Magnetization steps of spins 1/2 on a 13-site fragment of the triangular lattice

All 13 sites have spin s = 1/2. H = Σ J Sᵢ·Sⱼ over 24 bonds:
J = 1 on 1–3, 1–4, 2–3, 2–6, 3–4, 3–6, 3–7, 4–5, 4–7, 4–8, 5–8, 6–7, 6–9, 6–10, 7–8, 7–10, 7–11, 8–11, 8–12, 9–10, 10–11, 10–13, 11–12, 11–13
Bound the lowest energy E(S) of each total spin. With M the total Sᶻ, which M are provably the ground state's in H − hM?

Bounds on E(S) are rounded outwards (lower ones down, upper ones up), and the largest ε is rounded up. Gaps, steps and percentages come from the printed numbers.

The polarized state has E(13/2) = 24×0.25 = 6. A magnon Σ uᵢS⁻ᵢ lowers this by ε if εuᵢ = Σⱼ J sⱼ(uᵢ − uⱼ). Here Σⱼ J sⱼ is 1 on {1,2,5,9,12,13}, 2.5 on {3,4,6,8,10,11} and 3 on {7}, which leads to ε(ε − 1/2)²(ε − 1)(ε − 5/2)²(ε − 7/2)(ε² − 4ε + 11/4)²(ε² − (11/2)ε + 13/2) = 0. The largest ε is the top root of ε² − (11/2)ε + 13/2, just under 3.7808. Magnons are bosons whose hard cores and SᶻSᶻ repulsion (J > 0) only raise the energy, so E(13/2 − k) ≥ 6 − 3.7808k, and ε is the saturation field.

For S = 7/2, split H − 2.5M into solvable pieces and their symmetry images, whose minima add up to a lower bound. S(A) sums the spins on the sites A, and a ⊗ b → c gives the sizes of two spins and of their sum. M′ is a piece's own M:
  0.2 S₃·S(1,2) − 0.3M′ is least at 1/2 ⊗ 1 → 1/2: 0.2×(−1) − 0.3×(1/2) = −0.35; likewise S₄·S(1,5), S₆·S(2,9), S₈·S(5,12), S₁₀·S(9,13) and S₁₁·S(12,13)
  0.2 S₃·S(1,2,7) − 0.4M′ is least at 1/2 ⊗ 3/2 → 1: 0.2×(−1.25) − 0.4×1 = −0.65 [6 images]
  0.3 S(1,3,4)² − 0.9M′ is least at spin 1/2: 0.3×0.75 − 0.9×(1/2) = −0.225; likewise S(2,3,6)², S(4,5,8)², S(6,9,10)², S(8,11,12)² and S(10,11,13)²
  0.2 S(3,4,7)² is least at spin 1/2: 0.2×0.75 = 0.15; likewise S(3,6,7)², S(4,7,8)², S(6,7,10)², S(7,8,11)² and S(7,10,11)²
Bonds in several pieces get their full J: 0.6 + 2×0.2 = 1 on 1–3; 0.6 + 0.4 = 1 on 3–4; 2×0.4 + 0.2 = 1 on 3–7 (and bonds equivalent by symmetry). The pieces' fields total 0.9 + 2×0.4 + 2×0.3 = 2.3 on 1, 2, 5, 9, 12, 13; 2×0.9 + 0.4 + 0.3 = 2.5 on 3, 4, 6, 8, 10, 11; 6×0.4 = 2.4 on 7. The field missing on single spins costs at most 6×0.2×(1/2) + 0.1×(1/2) = 0.65. Subtract the squares' s(s+1) terms, 6.75. The sum is −6×0.35 − 6×0.65 − 6×0.225 + 6×0.15 − 0.65 − 6.75 = −13.85, so at M = S, E(S) ≥ −13.85 + 2.5S.

A moment bound minimizes ⟨H⟩ requiring only ⟨O†O⟩ ≥ 0 for spin polynomials O of a given degree (at degree 3, scalars and vectors on connected sites), and that S² acts as S(S+1) in the moments used. From degree 2 it also uses two facts about a sector's lowest state: ⟨[H, Sᵢ·Sⱼ×Sₖ]⟩ = 0, and ⟨[O, [H, O]]⟩ ≥ 0 for O = Σ c Sᵢ·Sⱼ. At S = 7/2 the sizes are 11 (<0.1 s), 216 (0.3 s) and 859 (1 s) moments. Certified bounds on E(S), with the pieces retuned for each S:
S | multiplets | magnons ≥ | pieces ≥ | degree 1 ≥ | degree 2 ≥ | degree 3 ≥ | trial ≤
11/2 | 12 | 2.219 | 1.725 | −4.714 | 2.218 | 2.219 | 2.220
9/2 | 65 | −1.562 | −1.875 | −6.931 | −0.751 | −0.677 | −0.674
7/2 | 208 | −5.343 | −5.094 | −8.479 | −3.162 | −3.089 | −3.051
5/2 | 429 | −9.124 | −6.500 | −9.353 | −4.700 | −4.549 | −4.495
3/2 | 572 | −12.904 | −6.500 | −9.546 | −5.536 | −5.338 | −5.246
1/2 | 429 | −16.685 | −6.500 | −9.001 | −5.906 | −5.833 | −5.815

Relative to the spectrum's width, about 6 + 5.815 = 11.815, the worst gaps to the trial energies are 92% for magnons (at S = 1/2), 17% for pieces (at S = 7/2), 59% for degree 1 (at S = 11/2), 2.5% for degree 2 (at S = 3/2) and 0.78% for degree 3 (at S = 3/2).

M = S is lowest wherever its trial energy − hS is below the lower bound − hS′ of every other spin S′. That proves these steps below saturation:
  M = 1/2 between h = 0 and −5.338 + 5.815 = 0.477
  M = 3/2 between h = −5.246 + 5.833 = 0.587 and −4.549 + 5.246 = 0.697
  M = 5/2 between h = −4.495 + 5.338 = 0.843 and −3.089 + 4.495 = 1.406
  M = 7/2 between h = −3.051 + 4.549 = 1.498 and −0.677 + 3.051 = 2.374
  M = 9/2 between h = −0.674 + 3.089 = 2.415 and 2.219 + 0.674 = 2.893
  M = 11/2 between h = 2.22 + 0.677 = 2.897 and 6 − 2.22 = 3.78
The widest of these, at 11/13 of the full M, spans 23% of the saturation field.